The third gap of the optical superlattice 5 cos 2x + 8 cos 6x + 15 cos 10x

An atom on the infinite line has H = −d²/dx² + V with V = 5 cos 2x + 8 cos 6x + 15 cos 10x, of period π, in recoil units. Bound the gap between bands 3 and 4.

Bounds are rounded outwards (lower ones down, upper ones up). Percentages, and bounds on the gap for this V, come from the printed numbers.

V is even, so by Floquet theory gap n lies between the levels aₙ and bₙ that grow out of cos nx and sin nx. Here they are a₃ and b₃, of antiperiod π. Adding the amplitudes gives V ≥ v = −28.

a₃ is the second level among cos x, cos 3x, cos 5x, …, where
V cos x = 2.5 cos x + 2.5 cos 3x + 4 cos 5x + 4 cos 7x + 7.5 cos 9x + 7.5 cos 11x
V cos 3x = 2.5 cos x + 4 cos 3x + 2.5 cos 5x + 7.5 cos 7x + 4 cos 9x + 7.5 cos 13x
V cos 5x = 4 cos x + 2.5 cos 3x + 7.5 cos 5x + 2.5 cos 7x + 4 cos 11x + 7.5 cos 15x
V cos 7x = 4 cos x + 7.5 cos 3x + 2.5 cos 5x + 2.5 cos 9x + 4 cos 13x + 7.5 cos 17x
V cos 9x = 7.5 cos x + 4 cos 3x + 2.5 cos 7x + 2.5 cos 11x + 4 cos 15x + 7.5 cos 19x
Twice the mean of f(H − E)g, for f and g up to cos 9x, is the matrix

  [3.5 − E, 2.5, 4, 4, 7.5]
  [2.5, 13 − E, 2.5, 7.5, 4]
  [4, 2.5, 32.5 − E, 2.5, 0]
  [4, 7.5, 2.5, 49 − E, 2.5]
  [7.5, 4, 0, 2.5, 81 − E]

At E = 11.25 its pivots in Gaussian elimination (exact in sign) are −7.75, 2.56, 17.7, 5.54 and −2.10. As two are negative, min–max gives a₃ < 11.25. On the omitted waves H − E ≥ q² + v − E, where q ≥ 11 is the wave number. So the Schur complement is at least the matrix minus Σ uuᵀ/(q² + v − E), with u each wave's column of couplings. For the lower bound take E = 10.9:

omitted | u | denominator
cos 11x | (7.5, 0, 4, 0, 2.5) | 121 − 28 − 10.9 = 82.1
cos 13x | (0, 7.5, 0, 4, 0) | 169 − 28 − 10.9 = 130.1
cos 15x | (0, 0, 7.5, 0, 4) | 225 − 28 − 10.9 = 186.1
cos 17x | (0, 0, 0, 7.5, 0) | 289 − 28 − 10.9 = 250.1
cos 19x | (0, 0, 0, 0, 7.5) | 361 − 28 − 10.9 = 322.1

The entries that change are
(1, 1): −7.4 − 56.25/82.1 ≈ −8.085140
(1, 3): 4 − 30/82.1 ≈ 3.634592
(1, 5): 7.5 − 18.75/82.1 ≈ 7.271620
(2, 2): 2.1 − 56.25/130.1 ≈ 1.667640
(2, 4): 7.5 − 30/130.1 ≈ 7.269408
(3, 3): 21.6 − 16/82.1 − 56.25/186.1 ≈ 21.102859
(3, 5): 0 − 10/82.1 − 30/186.1 ≈ −0.283006
(4, 4): 38.1 − 16/130.1 − 56.25/250.1 ≈ 37.752108
(5, 5): 70.1 − 6.25/82.1 − 16/186.1 − 56.25/322.1 ≈ 69.763263

The pivots become −8.09, 2.44, 17.4, 6.09 and 0.561. As only one is negative, a₃ ≥ 10.9.

b₃ is the second level among sin x, sin 3x, sin 5x, …, where
V sin x = −2.5 sin x + 2.5 sin 3x − 4 sin 5x + 4 sin 7x − 7.5 sin 9x + 7.5 sin 11x
V sin 3x = 2.5 sin x − 4 sin 3x + 2.5 sin 5x − 7.5 sin 7x + 4 sin 9x + 7.5 sin 13x
V sin 5x = −4 sin x + 2.5 sin 3x − 7.5 sin 5x + 2.5 sin 7x + 4 sin 11x + 7.5 sin 15x
V sin 7x = 4 sin x − 7.5 sin 3x + 2.5 sin 5x + 2.5 sin 9x + 4 sin 13x + 7.5 sin 17x
V sin 9x = −7.5 sin x + 4 sin 3x + 2.5 sin 7x + 2.5 sin 11x + 4 sin 15x + 7.5 sin 19x
Up to sin 9x the matrix is

  [−1.5 − E, 2.5, −4, 4, −7.5]
  [2.5, 5 − E, 2.5, −7.5, 4]
  [−4, 2.5, 17.5 − E, 2.5, 0]
  [4, −7.5, 2.5, 49 − E, 2.5]
  [−7.5, 4, 0, 2.5, 81 − E]

At E = 5.11 its pivots are −6.61, 0.836, 13.6, −0.341 and 145. As two are negative, b₃ < 5.11. For the lower bound take E = 4.61:

omitted | u | denominator
sin 11x | (7.5, 0, 4, 0, 2.5) | 121 − 28 − 4.61 = 88.39
sin 13x | (0, 7.5, 0, 4, 0) | 169 − 28 − 4.61 = 136.39
sin 15x | (0, 0, 7.5, 0, 4) | 225 − 28 − 4.61 = 192.39
sin 17x | (0, 0, 0, 7.5, 0) | 289 − 28 − 4.61 = 256.39
sin 19x | (0, 0, 0, 0, 7.5) | 361 − 28 − 4.61 = 328.39

The entries that change are
(1, 1): −6.11 − 56.25/88.39 ≈ −6.7464
(1, 3): −4 − 30/88.39 ≈ −4.3394
(1, 5): −7.5 − 18.75/88.39 ≈ −7.7121
(2, 2): 0.39 − 56.25/136.39 ≈ −0.0224
(2, 4): −7.5 − 30/136.39 ≈ −7.7200
(3, 3): 12.89 − 16/88.39 − 56.25/192.39 ≈ 12.4166
(3, 5): 0 − 10/88.39 − 30/192.39 ≈ −0.2691
(4, 4): 44.39 − 16/136.39 − 56.25/256.39 ≈ 44.0533
(5, 5): 76.39 − 6.25/88.39 − 16/192.39 − 56.25/328.39 ≈ 76.0648

The pivots become −6.75, 0.904, 14.3, 0.803 and 59.6. As only one is negative, b₃ ≥ 4.61.

So 5.79 ≤ a₃ − b₃ ≤ 6.64. With other numbers of waves in each sector:

waves | b₃ | a₃ | uncertainty/gap | time
2 | [−3.1, 5.9] | [−4, 14] | 432% | 6 ms
3 | [3.8, 5.8] | [7.9, 13.1] | 115% | 3 ms
4 | [4.61, 5.11] | [10.74, 11.51] | 20% | 2 ms
5 | [4.61, 5.11] | [10.90, 11.25] | 14% | 5 ms
6 | [4.65, 5.03] | [10.90, 11.25] | 12% | 3 ms
7 | [4.7129, 4.7172] | [10.958, 10.975] | 0.34% | 3 ms
8 | [4.7131, 4.7160] | [10.9592, 10.9684] | 0.19% | 4 ms
9 | [4.71331, 4.71379] | [10.9600, 10.9614] | 0.030% | 3 ms
10 | [4.71333, 4.71364] | [10.96015, 10.96034] | 0.0080% | 3 ms
11 | [4.71333, 4.71357] | [10.96015, 10.96034] | 0.0069% | 2 ms
12 | [4.7133509, 4.7133525] | [10.9601614, 10.9601679] | 0.00013% | 4 ms

The gap therefore lies in [6.2468089, 6.2468170].

Perturbatively, a₃ − b₃ is about twice the amplitude for scattering from wave number −3 to 3. Keeping only forward steps:
−3 → −1 → 1 → 3: 2.5×2.5×2.5/(8×8) ≈ 0.244
−3 → 3: 4
Twice their sum is about 8.49, which is 1.36 times the true value.

Changing one amplitude:

amplitude of cos 10x | a₃ − b₃
−15 | [6.58, 6.59]
0 | [6.95, 6.96]
7.5 | [6.70, 6.71]
15 | [6.24, 6.25]
30 | [5.09, 5.10]
45 | [4.01, 4.02]